Ground-state energy of soft matter in 6 dimensions with the double-Gaussian potential exp(−2r²) − 0.25 exp(−6r²)

Identical classical particles lie in 6 dimensions at mean density 1, with the pair energy v(r) = exp(−2r²) − 0.25 exp(−6r²). They may coincide. Bound e₀, the infimum of the energy per particle e over all periodic configurations, with any cell and any number of particles in it.

Bounds are rounded outwards (lower ones down, upper ones up). Unless stated otherwise, gaps come from the printed bounds, and shares of the gap are rounded so that they add up.

Poisson summation gives, for any smooth and rapidly falling radial h,
e = [ĥ(0) − h(0)]/2 + ½ Σ n (v − h)(r) + ½ Σ m ĥ(k),
where n is the mean number of partners at distance r, m ≥ 0 is the Bragg intensity at |k| > 0 (1 for each reciprocal vector of a lattice), and transforms use exp(−2πik·x). The first term is Cohn and Kumar's bound if h ≤ v and ĥ ≥ 0. Numerically v̂(0) = 3.839898, and v̂ dips to −0.0013 at k = 1.33, so h = v isn't allowed. The E₆* crystal has its first Bragg shell at 1.290, and putting that at the dip would take (1.290/1.33)⁶ = 0.83 particles per site.

The best trial crystal from a wider scan, and four of its rivals, with each pair on a site costing v(0) = 0.75. Both v and e use the unrounded r, and e covers all shells, with the tail bounded.
crystal | per site | first three r (n) on other sites | v(r) | e, at most
E₆* | 1 | 1.265 (54), 1.55 (72), 2.001 (432) | 0.0406, 0.00820, 0.000333 | 1.47511
E₆ | 1 | 1.29 (72), 1.825 (270), 2.235 (720) | 0.0358, 0.00128, 4.58×10⁻⁵ | 1.4773
D₆⁺ | 1 | 1.225 (32), 1.414 (60), 1.871 (192) | 0.0498, 0.0183, 0.000912 | 1.4813
E₆* | 2 | 1.42 (108), 1.74 (144), 2.246 (864) | 0.0177, 0.00235, 4.16×10⁻⁵ | 1.5190
E₆ | 2 | 1.449 (144), 2.049 (540), 2.509 (1440) | 0.0150, 0.000226, 3.41×10⁻⁶ | 1.5221

A certificate of degree 3. With x = 0.8πr² and y = πk²/0.8, the transform takes x, x², x³ times e⁻ˣ to 3 − y, 12 − 8y + y², 60 − 60y + 15y² − y³ times 0.8^(−3) e⁻ʸ. So
h = (0.749 + 0.227x + 0.0423x² − 0.00137x³) e⁻ˣ has
ĥ = 0.8^(−3) (1.8554 − 0.4832y + 0.02175y² + 0.00137y³) e⁻ʸ.
Interval arithmetic proves h ≤ v and ĥ ≥ 0. It's nearly tight at r = 0 (v = 0.7500, h = 0.7490), r = 1.37 (v = 0.02343, h = 0.02340) and k = 1.32 (ĥ = 1.3×10⁻⁵). With ĥ(0) = 3.6238 it gives e₀ ≥ 1.437.

Higher degrees, verified in the same way, with the best of five widths. Gaps are relative to the correlation energy, 0.4448, by which the upper bound undercuts the 1.9199 of uncorrelated particles. The shells (uncertified) are the first with a weight over 0.001 in the relaxed optimum, the cheapest n, m ≥ 0 that obey Poisson's formula to that degree. No configuration need have them.
degree | x/πr² | r (n) | k (m) | lower bound | gap | seconds (for that width)
3 | 0.8 | 0 (0.072), 1.368 (120) | 1.318 (94) | 1.4398 | 7.9% | 0.04
7 | 1 | 0 (0.28), 1.371 (110), 2.02 (582) | 1.265 (87.3), 1.908 (638) | 1.4640 | 2.5% | 0.08
15 | 1 | 0 (0.24), 1.363 (106), 2.018 (600) | 1.27 (85.5), 1.879 (484) | 1.46623 | 2.0% | 0.1
27 | 1 | 0 (0.23), 1.362 (105), 2.012 (577) | 1.27 (85.3), 1.875 (468) | 1.46634 | 2.0% | 0.2
41 | 1.5 | 0 (0.23), 1.362 (105), 2.012 (577) | 1.27 (85.3), 1.875 (467) | 1.46634 | 2.0% | 0.4
So 1.46634 ≤ e₀ ≤ 1.47511.

The gap, from unrounded values, shell by shell in the best trial state:
shell | n or m | share of gap
r = 1.265 | 54 | 53.7%
r = 1.55 | 72 | 37.0%
r = 2.001 | 432 | 0.1%
k = 1.29 | 72 | 4.3%
k = 1.825 | 270 | 1.9%
k = 2.235 | 720 | 0.5%
Farther shells supply 2.5%.

The last h also proves e₀ ≥ 1.84134ρ − 0.375 at every density ρ.